Is there a gap in a chain of 3 species with biased exchange?

Each site of an infinite chain has the states |0⟩, |1⟩, |2⟩, and H = Σhᵢ, where hᵢ acts on 2 consecutive sites as 2P₁ + 2P₂ + P₃ + P₄, with orthogonal projectors on
P₁: |01⟩ − 3|10⟩
P₂: 2|02⟩ − 3|20⟩
P₃: 3|12⟩ − |21⟩
P₄: |11⟩
Bound Δ, the infimum of the positive spectrum over all finite defects and domain walls between zero-energy states.

All bounds are rounded outwards (lower ones down, upper ones up). The factor after “at least” comes from the printed bounds, and is rounded down.

The moves conserve the counts N(1) and N(2). Up to period 3, the repeating patterns on which no term acts are 0 and 2.

Upper bounds. H maps a finite defect in such patterns only to other shapes and positions of it, and any positive level among these is at least Δ (z is the Bloch phase per step, tried at ±1). A search of hundreds of defects for low levels gave these examples:
- …000 1 000… only hops, in steps of 1. On it 5H = 10 − 3z − 3z⁻¹. At z = 1 this is 4/5.
- …222 1 222… only hops, in steps of 1. On it 10H = 10 − 3z − 3z⁻¹. At z = 1 this is 2/5.
- …000 2 000… only hops, in steps of 1. On it 13H = 26 − 12z − 12z⁻¹. At z = 1 this is 2/13.

On 3 sites, h₁+h₂ splits the strings on which it acts into connected classes:
001 010 100: [[1,−3,0], [−3,10,−3], [0,−3,9]]/5, eigenvalues 0, 7/5, 13/5
002 020 200 (and 1 more with this spectrum): [[8,−12,0], [−12,26,−12], [0,−12,18]]/13, eigenvalues 0, 14/13, 38/13
011 101 110: [[6,−3,0], [−3,10,−3], [0,−3,14]]/5, characteristic polynomial (x − 2)(25x² − 100x + 66), eigenvalues (10 − √34)/5, 2, (10 + √34)/5
012 021 102 120 201 210: [[143,−39,−78,0,0,0], [−39,93,0,0,−120,0], [−78,0,314,−120,0,0], [0,0,−120,297,0,−39], [0,−120,0,0,206,−78], [0,0,0,−39,−78,247]]/130, eigenvalues 0, 0.816, 1.36, 1.85, 2.57, …
111: 2
112 121 211: [[19,−3,0], [−3,10,−3], [0,−3,11]]/10, eigenvalues 7/10, 13/10, 2
122 212 221: [[9,−3,0], [−3,10,−3], [0,−3,1]]/10, eigenvalues 0, 7/10, 13/10

Lower bounds. Let εₘ be the least nonzero level of m consecutive terms with open ends. Terms more than 1 apart commute, so their products are ≥ 0, and ‖h‖ ≤ 2. Squaring the block and adding its translates, as Knabe did, then gives Δ ≥ (mεₘ − 2)/(m − 1). Gosset and Mozgunov's weights j(m + 1 − j) on the terms give (28/27)(ε₆ − 3/14) at m = 6. A semidefinite program also finds a γ for which H² − γH splits into positive m-term pieces and positive distant products, so Δ ≥ γ.
m | largest matrix | εₘ ≥ | in the class of | Knabe | Gosset–Mozgunov | unknowns in the program | γ | seconds
2 | 6 | 7/10 | 112 | none | none | 4 | 0.153846 | 0.03
3 | 12 | 0.5757 | 1122 | none | none | – | not run | 0.01
4 | 30 | 0.5064 | 00002 | 0.00853 | 0.126 | – | not run | 0.02
5 | 90 | 0.4011 | 000002 | 0.00137 | 0.126 | – | not run | 0.05
6 | 210 | 0.3366 | 0000002 | 0.00392 | 0.126 | – | not run | 0.2

A short certificate, checked exactly, is M = {h₁,h₂} + ΣᵢΣ_P aᵢ(P) g(P) Pᵢ ≥ 0, where h = Σg(P) P:
projector | g | a₁, a₂ | g − Σa
P₁ | 2 | 1, 11/13 | 2/13
P₂ | 2 | 12/13, 12/13 | 2/13
P₃ | 1 | 1/2, 9/26 | 2/13
P₄ | 1 | −1/2, 35/26 | 2/13
The anticommutators have total weight 1 at distance 1, as in H², and farther terms commute and have products ≥ 0. So the translates of M add up to at most H² − (2/13)H, and Δ ≥ 2/13. On each class of connected states on which a term acts, M is
001 010 100: [[55,−204,117], [−204,794,−546], [117,−546,585]]/325, characteristic polynomial x(8125x² − 35850x + 14378), eigenvalues 0, 0.446, 3.97
002 020 200 (and 1 more with this spectrum): [[96,−240,144], [−240,600,−360], [144,−360,216]]/169, eigenvalues 0 (×2), 912/169
011 101 110: [[1265,−858,234], [−858,1748,−1422], [234,−1422,3005]]/650, eigenvalues 0.568, 2.39, 6.30
012 021 102 120 201 210: eigenvalues 0, 0.103, 0.397, 1.83, 3.77, …
111: 37/13
112 121 211: [[2095,−876,117], [−876,864,−624], [117,−624,2075]]/1300, eigenvalues 0.204, 1.52, 2.15
122 212 221: [[585,−546,117], [−546,704,−174], [117,−174,45]]/1300, characteristic polynomial x(32500x² − 33350x + 2457), eigenvalues 0, 0.0799, 0.946

The certificate meets the last defect's level, so Δ = 2/13 exactly. The level ε₆ exceeds Δ by a factor of at least 2.1.